Gap at charge neutrality of a Dirac cone in a centred rectangular superlattice with plane group cm

In the infinite plane, H = σ·p + U + mσz with p = −i∇ and

U = 0.6 C₁ + 0.4 C₂
m = 0.2
C₁ = cos x sin y
C₂ = sin 2y

The coordinates are the phases of the reciprocal basis vectors b₁ and b₂, the second anticlockwise of the first, and energies are in units of ħ|b₁| times the cone's velocity. Reciprocal vectors G = (h, j) have integer entries with h + j even, and |G|² = h² + 0.75j². Number the bands in order as …, −1, 1, …, continuing from the bare cones. Bound Δ = min E₁(k) − max E₋₁(k). Γ is the point k = 0.

Bounds, including those on ‖W‖ and |k| below, are rounded outwards (lower ones down, upper ones up). Percentages and bounds on Δ come from the printed numbers.

Subdivision bounds the two entries of W = U + mσz: −0.67 ≤ 0.2 + 0.6 C₁ + 0.4 C₂ ≤ 1.07 and −1.07 ≤ −0.2 + 0.6 C₁ + 0.4 C₂ ≤ 0.67. So ‖W‖ ≤ 1.07.

H has no lowest level, so a truncated matrix A gives no bound by itself. In the window |E| < 0.83, and for |k| ≤ 0.875, an omitted wave keeps a margin d = |G| − 0.875 − 1.07 − 0.83. If every d is positive, the omitted block of H − E has an inverse between ±1/d, even while W is being switched on. So by the Schur complement, with N states kept, bands −1 and 1 lie between levels N/2 and N/2 + 1 of A − R and the same levels of A + R, where R = Σ W|p⟩⟨p|W/d over the omitted states. A bound counts only if it falls inside the window. Where a coarse search puts the edges:

states | least d | E₋₁ at (0, 0), in A | certified | E₁ at (0, 0), in A | certified
18 | (√7 − 0.875) − 1.9 ≈ −0.13 | −0.1693 | no bound | 0.1693 | no bound
46 | (√15.75 − 0.875) − 1.9 ≈ 1.19 | −0.16775 | [−0.16784, −0.16765] | 0.16775 | [0.16765, 0.16784]

In A, E₋₁ is too low with 18 states, and E₁ is too high with 18 states. The lattice's symmetries, with the spin turned to match and time reversed for each reflection, leave 1/2 of the zone, a quadrilateral with corners (7/8, 0), (1/8, 1), (−1/8, 1) and (−7/8, 0).

k | bare cones | E₋₁ | E₁
(0, 0) | 0, 0 | [−0.168, −0.167] | [0.167, 0.168]
(1/2, 1/2) | −0.66, 0.66 | [−0.583, −0.579] | [0.579, 0.583]
(0, 1) | −0.87, 0.87 | [−0.708, −0.703] | [0.703, 0.708]
(7/8, 0) | −0.88, 0.88 | [−0.676, −0.672] | [0.672, 0.676]
(1/8, 1) | −0.88, 0.88 | [−0.717, −0.711] | [0.711, 0.717]

A is affine in k. On a triangle, the top Ritz value of A + R in the centre's states up to band −1 is convex, and so greatest at a corner. Six triangles give E₋₁ ≤ −0.065:

corners | top Ritz value there
(−7/16, 0), (−1/2, 1/2), (−7/8, 0) | −0.407, −0.526, −0.677
(−1/16, 1/2), (−1/8, 1), (−1/2, 1/2) | −0.419, −0.629, −0.520
(0, 0), (−1/2, 1/2), (−7/16, 0) | −0.075, −0.554, −0.386
(0, 0), (−1/16, 1/2), (−1/2, 1/2) | −0.075, −0.398, −0.550
(7/8, 0), (−1/8, 1), (0, 0) | −0.405, −0.478, −0.065
(7/8, 0), (1/8, 1), (−1/8, 1) | −0.275, −0.657, −0.585

For E₁, add to A − R a large multiple of the projector on the centre's states up to band −1. By its rank, the least eigenvalue is still at most the level that bounds E₁. That is concave, and so least at a corner. Six triangles give E₁ ≥ 0.065:

corners | least eigenvalue there
(−7/16, 0), (−1/2, 1/2), (−7/8, 0) | 0.407, 0.525, 0.676
(−1/16, 1/2), (−1/8, 1), (−1/2, 1/2) | 0.418, 0.629, 0.519
(0, 0), (−1/2, 1/2), (−7/16, 0) | 0.075, 0.553, 0.386
(0, 0), (−1/16, 1/2), (−1/2, 1/2) | 0.074, 0.398, 0.550
(7/8, 0), (−1/8, 1), (0, 0) | 0.400, 0.474, 0.065
(7/8, 0), (1/8, 1), (−1/8, 1) | 0.270, 0.656, 0.583

Conversely, E₋₁ ≥ −0.16784 at Γ and E₁ ≤ 0.16784 there too, so Δ ≤ 0.33568. The slack is the distance to that, as a share of its size. Now bisect the worst cell repeatedly, each half keeping its parent's bound if that is better.

triangles | max E₋₁ ≤ | min E₁ ≥ | Δ ≥ | slack | time
6 + 6 | −0.065 | 0.065 | 0.130 | 61% | 58 ms
24 + 24 | −0.143 | 0.143 | 0.286 | 15% | 0.3 s
100 + 100 | −0.16764 | 0.16764 | 0.33528 | 0.12% | 1.2 s

So 0.33528 ≤ Δ ≤ 0.33568. Discarding the cells whose bounds rule them out puts the maximum within 0.018 of Γ and the minimum within 0.018 of Γ, up to symmetry.